Ground-space overlaps and the gap of a 5-state chain with a matrix-product ground state

On an infinite chain with the states |0⟩, |1⟩, |2⟩, |3⟩, |4⟩, Ω has amplitudes ⋯A(s₁)A(s₂)⋯, where
A(0) = [[0,0,1], [0,0,1], [−1,2,0]]
A(1) = [[0,0,1], [0,0,0], [1,2,0]]
A(2) = [[2,2,0], [−1,1,0], [0,0,−2]]
A(3) = [[1,1,0], [1,−2,0], [0,0,−1]]
A(4) = [[0,0,1], [0,0,−1], [−1,−1,0]]
In H = Σhᵢ, each h projects 2 adjacent sites on the kernel of their density matrix in Ω. Bound the bulk gap Δ.

All bounds are rounded outwards (lower ones down, upper ones up). Percentages come from the printed bounds.

The entries of A(s₁)A(s₂) give the 2-site states that occur in Ω:
(1,1): −|00⟩ + |01⟩ − |04⟩ − |10⟩ + |11⟩ − |14⟩ + 2|22⟩ + 4|23⟩ + |32⟩ + 2|33⟩ − |40⟩ + |41⟩ − |44⟩
(1,2): 2|00⟩ + 2|01⟩ − |04⟩ + 2|10⟩ + 2|11⟩ − |14⟩ + 6|22⟩ − 2|23⟩ + 3|32⟩ − |33⟩ + 2|40⟩ + 2|41⟩ − |44⟩
(1,3): −2|02⟩ − |03⟩ − 2|12⟩ − |13⟩ + 4|20⟩ + 2|21⟩ + 2|30⟩ + |31⟩ − 2|42⟩ − |43⟩
(2,1): −|00⟩ + |01⟩ − |04⟩ − 3|22⟩ + 4|32⟩ − |33⟩ + |40⟩ − |41⟩ + |44⟩
(2,2): 2|00⟩ + 2|01⟩ − |04⟩ − |22⟩ − 3|23⟩ + 5|33⟩ − 2|40⟩ − 2|41⟩ + |44⟩
(2,3): −2|02⟩ − |03⟩ − |21⟩ − 2|24⟩ − |30⟩ + |31⟩ + 3|34⟩ + 2|42⟩ + |43⟩
(3,1): −4|02⟩ + |03⟩ + 3|13⟩ + 2|20⟩ − 2|21⟩ + 2|24⟩ + |30⟩ − |31⟩ + |34⟩ − |42⟩ − 2|43⟩
(3,2): −5|03⟩ + 4|12⟩ − 3|13⟩ − 4|20⟩ − 4|21⟩ + 2|24⟩ − 2|30⟩ − 2|31⟩ + |34⟩ − 3|42⟩ + |43⟩
(3,3): |00⟩ − |01⟩ − 3|04⟩ + 3|10⟩ + |11⟩ − |14⟩ + 4|22⟩ + 2|23⟩ + 2|32⟩ + |33⟩ − 2|40⟩ − |41⟩
They span 9 of 25 dimensions. Products of length 2 span all 3×3 matrices and 3 sites have exactly 9 zero-energy states. So on any longer stretch those differ only by their end indices, and Ω is the infinite chain's only one.

Lower bounds. Let εₘ be the least nonzero level of m consecutive terms with open ends. Terms more than 1 apart commute, so their products are ≥ 0, and ‖h‖ ≤ 1. Squaring the block and adding its translates, as Knabe did, then gives Δ ≥ (mεₘ − 1)/(m − 1), which no length below makes positive. A semidefinite program also looks for a γ for which H² − γH splits into positive m-term pieces and positive distant products, so Δ ≥ γ.
m | largest matrix | εₘ ≥ | unknowns in the program | γ | seconds
2 | 63 | 0.0661 | 72 | fails (≈ −0.43) | 0.09
3 | 313 | 0.1101 | – | not run | 0.09

The transfer map E(X) = ΣA(s)XA(s)ᵀ is [[5,5,5,5,3], [−1,0,−1,0,0], [−1,−1,0,0,0], [2,−3,−3,5,2], [3,1,1,9,5]] on X₁₁,X₁₂,X₂₁,X₂₂,X₃₃ and [[−5,−5,−1,3], [1,0,0,3], [−1,3,−5,−5], [0,3,1,0]] on X₁₃,X₂₃,X₃₁,X₃₂. From (x − 1)(x − 12)(x² + 7x + 20)(x² + 3x − 16)(x³ − 2x² + 9x − 2) = 0 its top eigenvalue is λ = 12, with left eigenvector L = diag(1, 2, 1) and right R = [[403,−31,0], [−31,298,0], [0,0,547]]. The next in modulus is −5.77, so the correlation length is 1.37.

Inner products of n-site ground states are entries of Eⁿ, here block by block:
E²: [[34,8,8,77,40], [−4,−4,−5,−5,−3], [−4,−5,−4,−5,−3], [32,0,0,53,26], [46,−8,−8,105,52]]; [[21,31,13,−25], [−5,4,2,3], [13,−25,21,31], [2,3,−5,4]]
E³: [[428,−29,−29,915,456], [−30,−3,−4,−72,−37], [−30,−4,−3,−72,−37], [344,27,27,659,332], [612,−25,−25,1223,608]]; [[−87,−141,−111,91], [27,40,−2,−13], [−111,91,−87,−141], [−2,−13,27,40]]
They fix δ = ‖G_XY G_YZ − G_XYZ‖, where G projects on the zero-energy states of adjacent stretches X, Y, Z. Following Fannes, Nachtergaele and Werner, cover the chain by blocks XY of m terms, s = |X| = |Z| sites apart. Each is at least εₘ(1 − G), and those projectors add up to an operator with gap at least 1 − 2δ. Averaging over the s placements gives Δ ≥ (s/m)εₘ(1 − 2δ):
2+1+2 sites: δ ≤ 0.756, no bound
2+2+2 sites: δ ≤ 0.326, Δ ≥ (2/3)·0.1101·0.348 ≥ 0.0255
Nachtergaele's martingale method instead sorts an excitation by the leftmost site Z at which it leaves the ground space. If YZ has n sites and m terms, X is infinite and δ√n < 1, then Δ ≥ εₘ(1 − δ√n)²/m:
∞+2+1 sites: δ ≤ 0.347, δ√3 ≤ 0.602, Δ ≥ 0.0661·0.398²/2 ≥ 0.00523
∞+3+1 sites: δ ≤ 0.138, δ√4 ≤ 0.276, Δ ≥ 0.1101·0.724²/3 ≥ 0.0192

One site has density matrix [[3360,1336,0,0,−709], [1336,2018,0,0,−359], [0,0,6270,188,0], [0,0,188,4624,0], [−709,−359,0,0,2280]]/18552. A single mode Σₓe^(ikx)(Oₓ − ⟨O⟩)Ω is orthogonal to Ω, so Δ is at most its energy f/S, where f and S are the Fourier sums over all x of ⟨O₀†HOₓ⟩ and of the connected Cₓ = ⟨O₀†Oₓ⟩. Cₓ and S come from unrounded values. The 9 best distinct bounds from the |s⟩⟨t|, with k the best multiple of π/2 or π/3 for each O:
O | ⟨O⟩ | C₀, C₁, C₂ | f | k | S | Δ ≤
|2⟩⟨0| | 0 | 140/773, −253/6957, 0.000758 | 0.1511 + 0.002371 cos k | π | 0.2405 | 0.619
|2⟩⟨1| | 0 | 0.109, −0.0301, 0.00701 | 0.083326 − 0.012048 cos k | π | 0.18032 | 0.529
|2⟩⟨3| | 47/4638 | 0.249, 0.0109, −0.00514 | 0.1902 + 0.009995 cos k | π/3 | 0.2667 | 0.732
|2⟩⟨4| | 0 | 95/773, −0.0302, 0.0116 | 0.0837 − 0.00385 cos k | π | 0.226 | 0.388
|3⟩⟨0| | 0 | 140/773, 25/1546, 0.0102 | 0.15731 + 0.0014158 cos k | 0 | 0.23756 | 0.669
|3⟩⟨1| | 0 | 0.109, 0.000561, −0.00196 | 0.101 + 0.00118 cos k | 2π/3 | 0.114 | 0.881
|3⟩⟨2| | 47/4638 | 0.338, 0.0109, −0.00514 | 0.305 + 0.000568 cos k | π/3 | 0.355 | 0.860
|3⟩⟨3| | 0.249 | 0.187, 0.0228, −0.000156 | 0.1737 + 0.03659 cos k | π/3 | 0.2122 | 0.905
|3⟩⟨4| | 0 | 95/773, 0.0126, 0.00155 | 0.1155 + 0.01302 cos k | 0 | 0.1519 | 0.847
Optimizing a plane wave of one tensor that replaces the A's on 1, 2, 3 sites (36, 180, 900 parameters, 8 s) gives Δ ≤ 0.149, 0.131, 0.129 at k = 11π/12, 11π/12, 43π/48.

So 0.0255 ≤ Δ ≤ 0.129, a width of 80% of the upper bound. Overlapping blocks reach 20% of the upper bound, and the martingale method 15%.